Local-energy lower bounds in the S sector of charges −1, −1, +2 with masses 2, 1, ∞

Particles 1, 2 and 3 have charges −1, −1, +2 and masses 2, 1, ∞, and move in continuous space. With ħ = 1,
H = p₁²/4 + p₂²/2 − 2/r₁ − 2/r₂ + 1/r₁₂,
where r₁ and r₂ are measured from particle 3.
The S sector has L = 0 and even parity. Its continuum starts at E∞ = −4, the 1s energy of the pair (1, 3). Bound the bottom E₁ of its spectrum from below without knowing any higher level, with gaps relative to the binding energy B = E∞ − E₁.

Bounds and the final range are rounded outwards (lower ends down, upper ends up). Gaps come from the printed numbers.

Barta's inequality. Take φ = exp(−S), which needn't be normalizable. Writing ψ = φf gives ⟨H⟩ = ∫ |φ|² Σᵢ|∇ᵢf|²/(2mᵢ) + ⟨Hφ/φ⟩, so E₁ is at least the infimum of the local energy Hφ/φ = V + Σᵢ(ΔᵢS − |∇ᵢS|²)/(2mᵢ). The poles of the potential V cancel if S's slope in each distance is exactly that pair's reduced mass times its attraction, here 2 × 2, 1 × 2 and −(2/3) × 1. That gives S₀ = 4r₁ + 2r₂ − (2/3)r₁₂ and, with θᵢ the angle at particle i,
Hφ/φ = −19/3 + (4/3) cos θ₁ + (4/3) cos θ₂.
This is least on a straight line, since a stationary triangle would need all three cosines' coefficients to share a strict sign. With particle 1, 2 or 3 in the middle it is −19/3, −19/3 or −11/3, so E₁ ≥ −19/3. Dropping the repulsion gives −6, which is better. From above, 126 Hylleraas terms give E₁ ≤ −4.6307, which sets the scale B ≈ 0.6307.

Cubic corrections. Take S = S₀ + P/(ℓ² + r₁² + r₂²) with ℓ = 1, where the cubic P leaves those slopes unchanged wherever two particles meet. Hφ/φ is concave in P, so the best P solves a convex problem. Its terms were dropped one at a time, always the one least missed on a sample of triangles. The table admits them in the reverse order, and gives the best bound so far:
term added | E₁ ≥ | gap/B
r₁₂² | −19/3 | 2.7
r₁³ | −19/3 | 2.7
r₂³ | −5.94 | 2.1
r₂(r₁² − r₁₂²) | −5.388 | 1.2
r₁(r₂² − r₁₂²) | −5.28 | 1.0
r₁₂³ | −5.277 | 1.0
[r₁r₂(r₁ + r₂ − r₁₂) + r₁₂(r₁² + r₂²)/2] | −5.06 | 0.68
r₁² | −5.053 | 0.67
r₂² | −5.023 | 0.62
r₁₂(r₁² − r₂²) | −5.023 | 0.62
With all the terms, ℓ = 0.2 gives −5.174, ℓ = 0.5 gives −5.067 and ℓ = 3 gives −5.195.

Certificates. Clearing denominators turns Hφ/φ − E into a polynomial of degree 11, and its Bernstein coefficients are checked to be nonnegative on boxes of size and shape that cover all triangles, however large. With P's coefficients rounded, which can cost a little,
P = 0.35r₁₂² − 0.72r₁³ − 0.5r₂³ − 0.26r₂(r₁² − r₁₂²) proves E₁ ≥ −5.394;
P = 0.084r₁² + 0.31r₁₂² − 0.95r₁³ − 0.78r₂³ − 0.34r₁₂³ − 0.44r₁(r₂² − r₁₂²) − 0.58r₂(r₁² − r₁₂²) + 0.66[r₁r₂(r₁ + r₂ − r₁₂) + r₁₂(r₁² + r₂²)/2] proves E₁ ≥ −5.062. On a few triangles, the local energy of S₀ compares as follows with that for the last P, whose three parts use the unrounded slopes:
r₁, r₂, r₁₂ | Hφ/φ for S₀ | S's three slopes | V | terms linear in S | quadratic term | Hφ/φ
0.3, 0.6, 0.6 | −4.83 | 3.94, 1.66, −0.246 | −8.33 | 8.42 | −4.83 | −4.74
0.3, 0.6, 0.9 | −3.67 | 3.98, 1.78, −0.235 | −8.89 | 8.83 | −4.70 | −4.76
0.3, 1.5, 1.2 | −6.33 | 4.05, 1.19, −0.0214 | −7.167 | 7.500 | −4.815 | −4.482
0.3, 1.5, 1.8 | −3.67 | 4.07, 1.30, −0.0997 | −7.444 | 7.433 | −4.675 | −4.686
0.6, 0.3, 0.3 | −6.33 | 3.53, 1.96, −0.400 | −6.667 | 7.418 | −5.216 | −4.465
0.9, 1.2, 1.5 | −4.47 | 3.62, 1.52, −0.0695 | −3.2222 | 2.7347 | −4.2861 | −4.7736
1.2, 1.5, 0.3 | −6.33 | 3.68, 1.54, −0.461 | 0.33 | 0.33 | −4.87 | −4.21
1.5, 0.6, 1.2 | −5.52 | 3.03, 2.08, −0.123 | −3.83 | 4.18 | −4.39 | −4.04

What holds the cubic bound down at ℓ = 1. The dual optimum (uncertified) is a distribution over the triangles where Hφ/φ is least. Each row merges nearby triangles and shows the heaviest:
weight | r₁, r₂, r₁₂
56% | 0.52, 0.90, 1.23
21% | 0.071, 0.630, 0.559 (flat)
7% | 0.490, ≈ 0, 0.490 (flat)
6% | infinitely large, as 1.00 : 0.60 : 0.40 (flat)
3% | infinitely large, as 1.00 : 0.74 : 0.26 (flat)
3% | infinitely large, as 1.00 : 0.91 : 0.09 (flat)
4% | all others

Higher degrees. Take S = S₀ + P/(ℓ² + r₁² + r₂²)ⁿ, with P of degree 2n + 1 and ℓ from a coarse scan:
n | coefficients | ℓ | E₁ ≥ | gap/B | seconds
1 | 10 | 1 | −5.023 | 0.62 | 0.8
2 | 40 | 0.8 | −4.6899 | 0.094 | 5
3 | 98 | 0.5 | −4.6444 | 0.022 | 40
So −4.6444 ≤ E₁ ≤ −4.6307. The binding energy lies between 0.6307 and 0.6444.